Conditions for an energy difference from 2-RDM bounds: 6 electrons in 6 orbitals of the triplet [N]C=CO with its N–C2 bond stretched to 1.50 Å

The triplet C₂H₃NO (SMILES [N]C=CO, with its heavy atoms numbered from the left), with its N–C2 bond stretched from 1.26 to 1.50 Å. It lies in the xy plane. Bond lengths in Å: C2–C3 1.40. We keep 6 electrons in 6 localized ROHF/cc-pVDZ orbitals of the triplet, and freeze the other 24. Filled in the mean field: 1 = σ(N–C2), 2 = πz(C2–C3). Half filled: 3 = p(N), 4 = pz(N). Empty: 5 = σ*(N–C2), 6 = πz*(C2–C3).

H = Σ h_pq E_pq + ½ Σ (pq|rs)(E_pq E_rs − δ_qr E_ps), where E_pq = a_p†a_q + b_p†b_q, and a and b annihilate up and down electrons. Our bounds are for this finite model, defined by these rounded integrals, with h_pq = h_qp, (pq|rs) = (qp|rs) = (rs|pq) and all others zero. Repulsion integrals under 3 were replaced by their mean field. All energies are in millihartree.
h11 = −3362, h22 = −2166, h33 = −2686, h44 = −2586, h55 = −2403, h66 = −1731, h13 = 6, h15 = −170, h24 = −269, h26 = −273, h35 = −10, h46 = 180
(11|11) = 742, (11|22) = 389, (11|33) = 548, (11|44) = 525, (11|55) = 669, (11|66) = 362, (22|22) = 432, (22|33) = 284, (22|44) = 299, (22|55) = 399, (22|66) = 433, (33|33) = 672, (33|44) = 578, (33|55) = 528, (33|66) = 263, (44|44) = 613, (44|55) = 509, (44|66) = 281, (55|55) = 661, (55|66) = 379, (66|66) = 478
(12|12) = 23, (13|13) = 42, (14|14) = 36, (15|15) = 171, (16|16) = 13, (23|23) = 3, (24|24) = 44, (25|25) = 16, (26|26) = 116, (34|34) = 31, (35|35) = 27, (45|45) = 26, (46|46) = 34, (56|56) = 19
(11|15) = 41, (11|24) = 67, (11|26) = 92, (11|35) = 3, (11|46) = −56, (22|13) = −4, (22|15) = −65, (22|24) = −35, (22|26) = 33, (22|46) = 11, (33|13) = 3, (33|15) = 143, (33|24) = 93, (33|26) = 32, (33|35) = 5, (33|46) = −78, (44|15) = 131, (44|24) = 95, (44|26) = 22, (44|35) = 4, (44|46) = −80, (55|15) = 20, (55|24) = 52, (55|26) = 97, (55|35) = 3, (55|46) = −58, (66|13) = −4, (66|15) = −69, (66|24) = −48, (66|26) = −10, (66|46) = 33
(12|14) = 19, (12|16) = 14, (12|25) = −13, (12|45) = 11, (12|56) = −18, (13|26) = 5, (13|35) = 29, (14|45) = 28, (14|56) = −11, (15|24) = 49, (15|26) = −43, (15|46) = −30, (16|25) = −14, (16|56) = −14, (23|34) = 8, (24|26) = 18, (24|46) = −32, (25|45) = 4, (25|56) = 14, (26|46) = −36, (34|36) = −6, (45|56) = −7

Let Δ be the energy of the lowest doublet with 7 electrons less that of the lowest triplet with 6, which is the energy of attaching an electron within these orbitals. The difference of two lower bounds only estimates Δ. A rigorous window takes each lower bound against the other state's upper bound, so its width is the sum of the two gaps. Which conditions narrow it? The variational 2-RDM (two-electron reduced density matrix) lower bound, or bootstrap, is a semidefinite program. Its unknowns are the one- and two-body moments (expectation values), and it minimizes ⟨H⟩ under conditions that the true state meets. The moments that it finds, the minimizer, need not be those of any state. They can be taken real, and averaged over spin rotations and the changes of orbitals' signs that leave H unchanged. For an open shell, averaging over rotations makes the program smaller but the bound weaker. We start with the sum rules ⟨N⟩ = 6, ⟨E_pq N⟩ = 6⟨E_pq⟩ and ⟨S²⟩ = 2 for the triplet, or ⟨N⟩ = 7, ⟨E_pq N⟩ = 7⟨E_pq⟩ and ⟨S²⟩ = ¾ for the doublet, and with ⟨O†O⟩ ≥ 0 for every O that removes two electrons (the P condition), adds two (Q) or moves one (G). At each step we try further conditions, going on to larger ones, up to a limit, if none gains much. We shortlist them by their results, and from that list keep for both states the cheapest that narrows the window at least half as much as the best. Where a cost differs between the states we give the larger.

For orbital 1, say, α1 = a1†a1, β1 = b1†b1, α1′ = 1 − α1, n1 = E11, m1 = 2 − n1, q1 = n1 − 1, S1 is its spin, and z1, s1 and d1 project on zero, single and double occupation. Numbers are computed in floating point unless they are called proved. Proved bounds are rounded outwards. Unproved energies and gains can be off by 1 in their last digit, as we round them so that they add up. Working uses the printed numbers, an expectation value given without working uses the unrounded moments, and a 0 may be a small number rounded.

The upper bounds come from trial states. Their main configurations are given as the number of electrons in each orbital, with their weights rounded down.
With 6 electrons, the lowest triplet eigenvector is at −9967.348, with 221100 90.9%, 211101 2.9%, 201102 2.3%, 021120 0.74%, 211200 0.64%, 221001 0.63%.
With 7 electrons, the lowest doublet eigenvector is at −9862.574, with 221200 77.0%, 221101 17.5%, 121210 1.2%, 201202 1.1%, 211201 0.57%, 021220 0.49%.
They put Δ at 104.774.

Step 1. P, Q and G leave gaps of 14.405 and 15.142. So the difference of the two lower bounds has an error of −0.737, and the window on Δ has width 29.547.

We look at the triplet. We show a few of the moments, rounded, in units of 10⁻³. We mostly pick ones that differ a lot from the trial state's, or that a test below depends on.
moment | meaning | trial state | minimizer
z2 | πz(C2–C3) empty | 26 | 39
m1n5 | holes in σ(N–C2) times electrons in σ*(N–C2) | 44 | 70
S2·S3 | spin correlation of πz(C2–C3) and p(N) | 4 | 20
S3·S6 | spin correlation of p(N) and πz*(C2–C3) | 6 | 22
E51 | an electron from σ(N–C2) to σ*(N–C2) | −13 | −17
E31E53 | electrons from σ(N–C2) to p(N) and from p(N) to σ*(N–C2) | −78 | −134
E51E42 | electrons from σ(N–C2) to σ*(N–C2) and from πz(C2–C3) to pz(N) | −81 | −123
Against the trial state, the minimizer changes the terms of H that move no electrons by +18.21. Among the others, it saves most on moving an electron from σ(N–C2) to σ*(N–C2) (−8.67), then two electrons from σ(N–C2) and πz(C2–C3) to pz(N) and σ*(N–C2) (−4.12), then a pair from σ(N–C2) to σ*(N–C2) (−4.02).

To find the numbered tests, we scan thousands of simple inequalities at the minimizer, and pick a few that it breaks, favouring short ones with a large estimated gain.

Erdahl's T1 condition is ⟨O†O + OO†⟩ ≥ 0 for any sum O of products of three annihilators. The three-body terms cancel.
(1) This tests the amplitude for moving an electron from σ(N–C2) to σ*(N–C2) with the T1 operators u = a1b3a5, v = a1b1a3 and w = a3a5b5, writing (u,v) for ⟨u†v + vu†⟩.
(u,u) = ⟨α1β3α5 + α1′β3′α5′⟩ = ⟨¼ m1 + ¼ n5 − ¼ m1q3 − ¼ m1n5 + ¼ q3n5 − ⅓ S1·S3 + ⅓ S1·S5 − ⅓ S3·S5⟩ = ¼(39) + ¼(39) − ¼(2) − ¼(70) + ¼(2) − ⅓(0) + ⅓(−5) − ⅓(−3) ≈ 1.3
(v,v) = ⟨α1β1α3 + α1′β1′α3′⟩ = ⟨½ − ½ m1 + ½ q3 + z1 − ½ m1q3⟩ = 500 − ½(39) + ½(0) + 15 − ½(2) = 494.5
(w,w) = ⟨α3α5β5 + α3′α5′β5′⟩ = ⟨½ − ½ q3 − ½ n5 + d5 + ½ q3n5⟩ = 500 − ½(0) − ½(39) + 16 + ½(2) = 497.5
(u,v) = ⟨a5†b3†b1a3⟩ = ⟨⅙ E51 + ⅙ E51q3 + ⅓ E31E53⟩ = ⅙(−17) + ⅙(0) + ⅓(−134) = −47.5
(u,w) = ⟨−a3†b5†b3a1⟩ = ⟨−⅙ E51 − ⅙ E51q3 − ⅓ E31E53⟩ = −⅙(−17) − ⅙(0) − ⅓(−134) = 47.5
(v,w) = ⟨a5†b5†b1a1⟩ = ⟨½ E51²⟩ = ½(−200) = −100
For O = 14u + v − w, (O,O) = 196(1.3) + 494.5 + 497.5 + 28(−47.5) − 28(47.5) − 2(−100) ≈ −1213, which is impossible. The trial state gives 262.

We look at the doublet. The unit is now 10⁻⁴.
moment | meaning | trial state | minimizer
d5 | σ*(N–C2) doubly occupied | 70 | 160
q3 | excess electrons in p(N) | 0 | 1183
s3 | p(N) singly occupied | 9999 | 8803
q3m4 | excess electrons in p(N) times holes in pz(N) | 0 | 1447
E51 | an electron from σ(N–C2) to σ*(N–C2) | −1019 | −1064
Against the trial state, the minimizer changes the terms of H that move no electrons by +11.93. Among the others, it saves most on moving an electron from σ(N–C2) to σ*(N–C2) (−5.25), then a pair from πz(C2–C3) to πz*(C2–C3) (−4.43), then a pair from σ(N–C2) to σ*(N–C2) (−4.41).

(2) X = m4 − q3, or 3 less the electrons in p(N) and pz(N), takes integer values, so X² ≥ X.
⟨X⟩ = ⟨m4 − q3⟩ = 3146 − 1183 = 1963
⟨X²⟩ = ⟨1 + m4 − s3 + 2 z4 − 2 q3m4⟩ = 10000 + 3146 − 8803 + 2(121) − 2(1447) = 1691
⟨½X(X − 1)⟩ = ½(1691) − ½(1963) = −136, which is impossible. The trial state gives 39. Mixing in 136/175 ≈ 78% of the trial state would repair it, so alone it can close at most that much of the gap.

(3) The spin of σ(N–C2) can couple to σ*(N–C2) only while that holds one electron, and S1·S5 is −¾ in a singlet and ¼ in a triplet. So S1·S5 ≥ −¾ s5.
⟨¾ s5 + S1·S5⟩ = ¾(139) + (−125) = −20.75, which is impossible. The trial state gives 34.

T2 is like T1, but for products of a creator followed by two annihilators. Braces limit O to some orbitals. Three sets in braces give the orbitals for each of O's three factors. Doublet or quartet limits O to that spin. We can ask that a few orbitals have a positive reduced density matrix, with only the electron numbers and spins that the other orbitals can complete. Its higher moments are new unknowns, shared with any other condition on those orbitals.
A condition's cost is its number of Lagrange multipliers: one for an equation or inequality, and r(r + 1)/2 for each spin block with r rows, which makes 2034 for P, Q and G. Its gain is the rise in the bound when we add it and solve again.
To search for good orbitals for a type of condition, we estimate the gains of many choices for one state, solve with up to three of the most promising, and list the best for that state. Other candidates may just take the orbitals of a numbered test. In all we solve with 15 conditions, and list 10.
condition | cost | triplet's gain | doublet's gain | error | width
(2) alone | 1 | 0.000 | 0.546 | −0.191 | 29.001
density matrix of {1,5} | 15 | 0.020 | 0.165 | −0.592 | 29.362
(2) for every choice of orbitals | 15 | 0.000 | 0.551 | −0.186 | 28.996
(3) for every choice of orbitals | 30 | 0.031 | 0.155 | −0.613 | 29.361
T1 on {1,3,5} | 37 | 2.672 | 1.302 | −2.107 | 25.573
T1 on {2,4,6} | 37 | 2.210 | 2.416 | −0.531 | 24.921
quartet T2 on {2,4,6} | 45 | 1.793 | 0.516 | −2.014 | 27.238
quartet T2 on {1,3,5} | 45 | 1.625 | 0.890 | −1.472 | 27.032
(1) for every choice of orbitals | 60 | 2.786 | 1.034 | −2.489 | 25.727
quartet T2 on {4,5,6}†{1,5,6}{2,5,6} | 171 | 1.215 | 1.632 | −0.320 | 26.700
We keep T1 on {2,4,6}, and the gaps become 12.195 and 12.726.

Step 2. The doublet has the larger gap.
moment | meaning | trial state | minimizer
d5 | σ*(N–C2) doubly occupied | 70 | 153
q3 | excess electrons in p(N) | 0 | 795
s3 | p(N) singly occupied | 9999 | 9188
m1n5 | holes in σ(N–C2) times electrons in σ*(N–C2) | 465 | 687
E51 | an electron from σ(N–C2) to σ*(N–C2) | −1019 | −1074

The negative eigenvalues of the whole T1 matrix, over spin orbitals, add up to −2092 in those units, with most weight on products of the orbitals 156 (12%), 346 (8%), 125 (7%) and 345 (7%). Those of T2 add up to −8987, led by 4†15 (4%), 5†15 (4%), 6†46 (4%) and 4†26 (4%).

(4) An odd number of electrons in πz(C2–C3) and πz*(C2–C3) leaves a net spin. With Y = 2 m1 + m2 − 2 n5 − n6 + 1 and T = S2 + S6, Y + 2Tz is odd, so its square is at least 1, and averaging over rotations gives 3Y² + 4T² ≥ 3.
⟨Y²⟩ = ⟨1 + 8 m1 + 3 m2 − n6 + 8 z1 + 2 z2 + 8 d5 + 2 d6 + 4 m1m2 − 8 m1n5 − 4 m1n6 − 4 m2n5 − 2 m2n6 + 4 n5n6⟩ = 10000 + 8(433) + 3(493) − 2416 + 8(108) + 2(163) + 8(153) + 2(273) + 4(149) − 8(687) − 4(374) − 4(155) − 2(884) + 4(277) = 7811
⟨T²⟩ = ⟨¾ s2 + ¾ s6 + 2 S2·S6⟩ = ¾(168) + ¾(1870) + 2(−74) = 1380.5
⟨3Y² + 4T² − 3⟩ = 3(7811) + 4(1380.5) − 30000 = −1045, which is impossible. The trial state gives 169.

(5) W = 2 S1·S5 + S3·S5 vanishes unless σ*(N–C2) has an unpaired electron. If only orbital 1 has one too, W ≥ −3/2, and if only 3 has, W ≥ −¾. If both have, W is ¾ in the quartet and −¾ ± ½√3 in the doublets. So, rounding down, W ≥ −(13/8) s5.
⟨(13/8) s5 + 2 S1·S5 + S3·S5⟩ = (13/8)(145) + 2(−128) + (−82) ≈ −102, which is impossible. The trial state gives 49. So alone it can close at most 102/151 ≈ 68% of the gap.

T2′ extends T2 by letting each of its two squares add its own single annihilators, on any of the same orbitals, to O.
We solve with 15 conditions, and list 7.
condition | cost | triplet's gain | doublet's gain | error | width
(5) alone | 1 | 0.051 | 0.405 | −0.177 | 24.465
(4) alone | 1 | 0.000 | 0.396 | −0.135 | 24.525
T1 on {1,5,6} | 37 | 0.061 | 0.781 | +0.189 | 24.079
density matrix of {1,3,5} | 104 | 3.675 | 3.496 | −0.710 | 17.750
T2′ on {1,5}†{3}{1,5} | 115 | 3.280 | 2.521 | −1.290 | 19.120
(5) for every choice of orbitals | 120 | 0.232 | 0.405 | −0.358 | 24.284
quartet T2 on {1,2,3,4,5,6}†{1,6}{5,6} | 171 | 1.556 | 1.658 | −0.429 | 21.707
We keep the density matrix of {1,3,5}, and the gaps become 8.520 and 9.230. The window is narrower, but the two errors cancel less well than before.

Step 3. The doublet has the larger gap.
moment | meaning | trial state | minimizer
q3 | excess electrons in p(N) | 0 | 684
s3 | p(N) singly occupied | 9999 | 9301
m1n5 | holes in σ(N–C2) times electrons in σ*(N–C2) | 465 | 600
E51 | an electron from σ(N–C2) to σ*(N–C2) | −1019 | −1041
E21² | a pair from σ(N–C2) to πz(C2–C3) | 31 | 118

(6) This tests the amplitude for moving a pair from σ(N–C2) to πz(C2–C3) with the T1 operators u = a1b1a5, v = a2b2a5 and w = a4b4a5.
(u,u) = ⟨α1β1α5 + α1′β1′α5′⟩ = ⟨½ n5 + z1 − ½ m1n5⟩ = ½(422) + 93 − ½(600) = 4
(v,v) = ⟨α2β2α5 + α2′β2′α5′⟩ = ⟨½ n5 + z2 − ½ m2n5⟩ = ½(422) + 160 − ½(222) = 260
(w,w) = ⟨α4β4α5 + α4′β4′α5′⟩ = ⟨½ n5 + z4 − ½ m4n5⟩ = ½(422) + 141 − ½(283) = 210.5
(u,v) = ⟨a2†b2†b1a1⟩ = ⟨½ E21²⟩ = ½(118) = 59
(u,w) = ⟨a4†b4†b1a1⟩ = ⟨½ E41²⟩ = ½(113) = 56.5
(v,w) = ⟨a4†b4†b2a2⟩ = ⟨½ E42²⟩ = ½(114) = 57
For O = 7u − v − w, (O,O) = 49(4) + 260 + 210.5 − 14(59) − 14(56.5) + 2(57) = −836.5, which is impossible. The trial state gives 405. So alone it can close at most 836.5/1241.5 ≈ 67% of the gap.

(7) This tests the amplitude for moving two electrons from pz(N) to σ(N–C2) and σ*(N–C2) with the T2′ operators u = E45a1, v = n5a4 and w = m1a4.
(u,u) = ⟨m1 − ½ m1m4 − ½ m1n5 + ½ m4n5 − 2 S4·S5⟩ = 404 − ½(333) − ½(600) + ½(283) − 2(5) = 69
(v,v) = ⟨n5 + 2 d5⟩ = 422 + 2(105) = 632
(w,w) = ⟨m1 + 2 z1⟩ = 404 + 2(93) = 590
(u,v) = ⟨−½ E14E54⟩ = −½(−96) = 48
(u,w) = ⟨½ E14E54⟩ = ½(−96) = −48
(v,w) = ⟨m1n5⟩ = 600
For O = u − v + w, (O,O) = 69 + 632 + 590 − 2(48) + 2(−48) − 2(600) = −101, which is impossible. The trial state gives 61. So alone it can close at most 101/162 ≈ 62% of the gap.

We solve with 28 conditions, and list 11. From a long list like this one we also drop some at random, but never the best of all for that state.
condition | cost | triplet's gain | doublet's gain | error | width
(6) alone | 1 | 0.018 | 0.186 | −0.542 | 17.546
(7) alone | 1 | 0.000 | 0.155 | −0.555 | 17.595
(7) with any coefficients | 6 | 0.000 | 0.214 | −0.496 | 17.536
T1 on {1,4,5} | 37 | 0.830 | 0.240 | −1.300 | 16.680
T2 on {3,6} | 39 | 0.001 | 0.000 | −0.711 | 17.749
T2′ on {4}†{1,5}{1,5} | 56 | 0.639 | 0.178 | −1.171 | 16.933
density matrix of {3,4,6} | 104 | 0.318 | 1.634 | +0.606 | 15.798
quartet T2 on {1,2,4,5,6}†{1,6}{5,6} | 120 | 0.574 | 0.707 | −0.577 | 16.469
density matrices of {1,4,5}, {1,5,6}, {2,4,6} and {3,4,6} | 416 | 2.357 | 4.174 | +1.107 | 11.219
T1 on {1,2,4,5,6} | 875 | 3.939 | 3.536 | −1.113 | 10.275
quartet T2 on {1,2,4,5,6} | 1275 | 2.179 | 2.313 | −0.576 | 13.258
We keep the density matrices of {1,4,5}, {1,5,6}, {2,4,6} and {3,4,6}, and the gaps become 6.163 and 5.056. The window is narrower, but the two errors cancel less well than before.

Step 4. The triplet has the larger gap.
moment | meaning | trial state | minimizer
z2 | πz(C2–C3) empty | 256 | 283
m2n6 | holes in πz(C2–C3) times electrons in πz*(C2–C3) | 1369 | 1485
S1·S2 | spin correlation of σ(N–C2) and πz(C2–C3) | −16 | −65
S2·S3 | spin correlation of πz(C2–C3) and p(N) | 42 | 170
E51 | an electron from σ(N–C2) to σ*(N–C2) | −131 | −132

(8) The spin of p(N) can couple to πz(C2–C3) only while that holds one electron. So S2·S3 ≤ ¼ s2.
⟨¼ s2 − S2·S3⟩ = ¼(457) − 170 ≈ −56, which is impossible. The trial state gives 70. So alone it can close at most 56/126 ≈ 44% of the gap.

(9) This tests the amplitude for moving an electron from πz(C2–C3) to πz*(C2–C3) with the T2 operators u = E32a6, v = E32a2 and w = E36a6.
(u,u) = ⟨½ m2 + ½ n6 + ½ m2q3 − ½ m2n6 − ½ q3n6 − 2 S2·S3⟩ = −59, which is already impossible
(v,v) = ⟨½ − ½ m2 − ½ q3 + z2 + ½ m2q3⟩ = 4774
(w,w) = ⟨½ + ½ q3 − ½ n6 + d6 − ½ q3n6⟩ = 4779
(u,v) = ⟨−½ E62m2 − ½ E62q3 − ½ E32E63⟩ = −556
(u,w) = ⟨½ E62n6 + ½ E32E63⟩ = 605
(v,w) = ⟨½ E62²⟩ = −1527
For O = 11u + v − w, (O,O) = 121(−59) + 4774 + 4779 + 22(−556) − 22(605) − 2(−1527) = −20074, which is impossible. The trial state gives 6226. So alone it can close at most 20074/26300 ≈ 76% of the gap.

We solve with 21 conditions, and list 11.
condition | cost | triplet's gain | doublet's gain | error | width
(9) alone | 1 | 0.134 | 0.000 | +0.973 | 11.085
(8) alone | 1 | 0.088 | 0.020 | +1.039 | 11.111
density matrix of {2,3} | 15 | 0.088 | 0.020 | +1.039 | 11.111
density matrix of {2,3,4} | 104 | 0.730 | 0.058 | +0.435 | 10.431
(9) for every choice of orbitals | 120 | 0.134 | 0.000 | +0.973 | 11.085
T1 on {2,3,4,6} | 220 | 0.742 | 0.011 | +0.376 | 10.466
quartet T2 on {4,5,6}†{1,2,4}{2,4,5,6} | 378 | 0.330 | 0.540 | +1.317 | 10.349
T2 on {1,2,5} | 423 | 0.007 | 0.010 | +1.110 | 11.202
quartet T2 on {1,2,4,5,6} | 1275 | 0.902 | 1.103 | +1.308 | 9.214
quartet T2 on {2,4,5,6}†{1,4,5,6}{2,3,4,5,6} | 1596 | 0.835 | 1.014 | +1.286 | 9.370
all of T1 | 2695 | 4.009 | 1.878 | −1.024 | 5.332
We keep all of T1, and the gaps become 2.154 and 3.178.

Step 5. The doublet has the larger gap.
moment | meaning | trial state | minimizer
q3 | excess electrons in p(N) | 0 | 283
s3 | p(N) singly occupied | 9999 | 9713
q3m4 | excess electrons in p(N) times holes in pz(N) | 0 | 317
E51 | an electron from σ(N–C2) to σ*(N–C2) | −1019 | −1026
E62² | a pair from πz(C2–C3) to πz*(C2–C3) | −1942 | −2053

We solve with 14 conditions, and list 5.
condition | cost | triplet's gain | doublet's gain | error | width
density matrix of {2,3,4,6} | 846 | 0.166 | 0.757 | −0.433 | 4.409
T1 on {1,2,3,4,5} | 875 | 0.000 | 0.000 | −1.024 | 5.332
quartet T2 on {1,3,4,5,6} | 1275 | 0.000 | 0.151 | −0.873 | 5.181
T2 on {2,3,4,6} | 2380 | 0.056 | 0.087 | −0.993 | 5.189
quartet T2 on {1,3,4,5,6}†{1,3,4,5,6}{2,3,4,5,6} | 2850 | 0.001 | 0.263 | −0.762 | 5.068
We keep the density matrix of {2,3,4,6}, and the gaps become 1.988 and 2.421.

In one more step we find no promising test that differs much from the earlier ones. We solve with 9 conditions, but the one that we would keep narrows the window by only 10%. We stop without it.

For comparison, P, Q and G would leave 2.539 and 4.831 with all of T1 at a cost of 2695, or 0.592 and 0.962 with all of T2′ at a cost of 30201.

For the member of the multiplet with Sz = S, which S₊ annihilates, instead of the average over rotations, P, Q and G alone would cost 5772 and leave an energy gap of 3.117 for the triplet and 7.343 for the doublet.

For the conditions that we kept, the Lagrange multipliers write H as a constant plus terms with nonnegative expectation values (a sum-of-squares certificate, too long to print). Rounding them and the trial states, checking in exact arithmetic and rounding the result outwards proves −9969.337 ≤ E(triplet) ≤ −9967.348 and −9864.995 ≤ E(doublet) ≤ −9862.573.
So 102.353 ≤ Δ ≤ 106.764.